Ground state of a quantum tree with six Dirichlet ends

The wires are AB, AC, BD, CE, EF, FG, FI, GH, IJ, AO, BO, CO, EO, GO, IO of length 1. On each, the Hamiltonian is −d²/dx². At an end marked O, ψ = 0. At the vertices A to J, ψ is continuous and its outgoing slopes add up to zero. Bound the lowest level λ₁.

Bounds are rounded outwards (lower ones down, upper ones up), and the tabulated energies are rounded up. Gaps come from the printed bounds.

The total length is 15, and cutting BD, GH or IJ would isolate a part from O, so rearrangement onto an interval with one free end gives λ₁ ≥ π²/900 ≥ 0.0109.

The torsion function w solves −w″ = 1. Its vertex values, named after the vertices, obey Σ(own − neighbour's)/ℓ = Σℓ/2, summed over a vertex's wires, of lengths ℓ:

6A − 2B − 2C = 3
−2A + 6B − 2D = 3
−2A + 6C − 2E = 3
−2B + 2D = 1
−2C + 6E − 2F = 3
−2E + 6F − 2G − 2I = 3
−2F + 6G − 2H = 3
−2G + 2H = 1
−2F + 6I − 2J = 3
−2I + 2J = 1

So (A, B, C, D, E, F, G, H, I, J) = (186, 203, 190, 258, 219, 302, 261, 316, 261, 316)/110.

wire | ℓ | w, with x from the first end | maximum | ∫w | ∫w²
AB | 1 | 93/55 + 36x/55 − x²/2 | 1.905 at x = 36/55 | 1.852 | 3.4315
AC | 1 | 93/55 + 59x/110 − x²/2 | 1.835 at x = 59/110 | 1.792 | 3.2143
BD | 1 | 203/110 + x − x²/2 | 2.345 at D | 2.179 | 4.7693
CE | 1 | 19/11 + 42x/55 − x²/2 | 2.019 at x = 42/55 | 1.942 | 3.7802
EF | 1 | 219/110 + 69x/55 − x²/2 | 2.745 at F | 2.452 | 6.0588
FG | 1 | 151/55 + 7x/55 − x²/2 | 2.754 at x = 7/55 | 2.642 | 6.9954
FI | 1 | 151/55 + 7x/55 − x²/2 | 2.754 at x = 7/55 | 2.642 | 6.9954
GH | 1 | 261/110 + x − x²/2 | 2.8727 at H | 2.706 | 7.3450
IJ | 1 | 261/110 + x − x²/2 | 2.8727 at J | 2.706 | 7.3450
AO | 1 | 93/55 − 131x/110 − x²/2 | 1.691 at A | 0.929 | 1.1023
BO | 1 | 203/110 − 74x/55 − x²/2 | 1.845 at B | 1.006 | 1.2974
CO | 1 | 19/11 − 27x/22 − x²/2 | 19/11 at C | 0.947 | 1.1468
EO | 1 | 219/110 − 82x/55 − x²/2 | 1.991 at E | 1.079 | 1.4955
GO | 1 | 261/110 − 103x/55 − x²/2 | 2.373 at G | 1.270 | 2.0827
IO | 1 | 261/110 − 103x/55 − x²/2 | 2.373 at I | 1.270 | 2.0827

For a positive function, the least value of −w″/w is a lower bound (Barta), so λ₁ ≥ 1/max w ≥ 0.3481. As a trial state, w gives λ₁ ≤ ∫w/∫w² ≈ 27.414/59.142, at most 0.4636.

Grounding one more vertex (ψ = 0 there) gives a lowest level of at most λ₂. The new torsion function peaks at 73/26 for A, 2.846 for B, 27/10 for C, 2.860 for D, 19/8 for E, 77/34 for F, 37/16 for G, 2.604 for H, 37/16 for I and 2.604 for J. With F grounded it has A = 26/17, B = 30/17, C = 45/34, D = 77/34, E = 16/17, G = 1, H = 3/2, I = 1, J = 3/2 and peaks at D, so Barta gives λ₂ ≥ 0.441.

With more digits, the energy of w is 27.4136/59.1420 ≈ 0.463522, and its variance is 15/59.1420 − 0.463522² ≈ 0.03877. Temple's inequality needs λ₂ above that energy, so 0.441 is of no use with w. Each further step solves −v″ = w and replaces w by v. The table gives its energy and variance, and Temple's bound both with λ₂ ≥ 0.441 and with λ₂ ≥ 0.639, which an exact count of levels proves.

step | upper | variance | lower, with 0.441 | with 0.639 | smaller gap/upper | time so far
1 | 0.4636 | 0.03877 | no bound | 0.2425 | 48% | <1 ms
2 | 0.4464 | 0.00258 | no bound | 0.4330 | 3.0% | 2 ms
3 | 0.4402 | 0.0011 | no bound | 0.4346 | 1.3% | 4 ms
4 | 0.437347 | 0.000503 | 0.2996 | 0.4348 | 0.58% | 6 ms

With the bound on λ₂ at 1.46 times the last energy, this converges slowly. On a wire of length ℓ, a solution of energy k² is fixed by its end values, which allows an exact count. The number of levels below k² is Σ⌊kℓ/π⌋ plus the number of negative Gaussian pivots of the vertex matrix with diagonal Σ cot kℓ and off-diagonals −1/sin kℓ.

Here every kℓ is below π, so only the pivots count.

k | pivots, A to J | count
0.6594 | 3.87, 3.18, 3.03, 0.412, 2.90, 2.95, 2.97, 0.392, 2.07, 0.00052 | 0
0.6595 | 3.87, 3.18, 3.03, 0.411, 2.90, 2.95, 2.97, 0.392, 2.06, −0.00041 | 1

The count alone gives 0.43480 ≤ λ₁ ≤ 0.43495.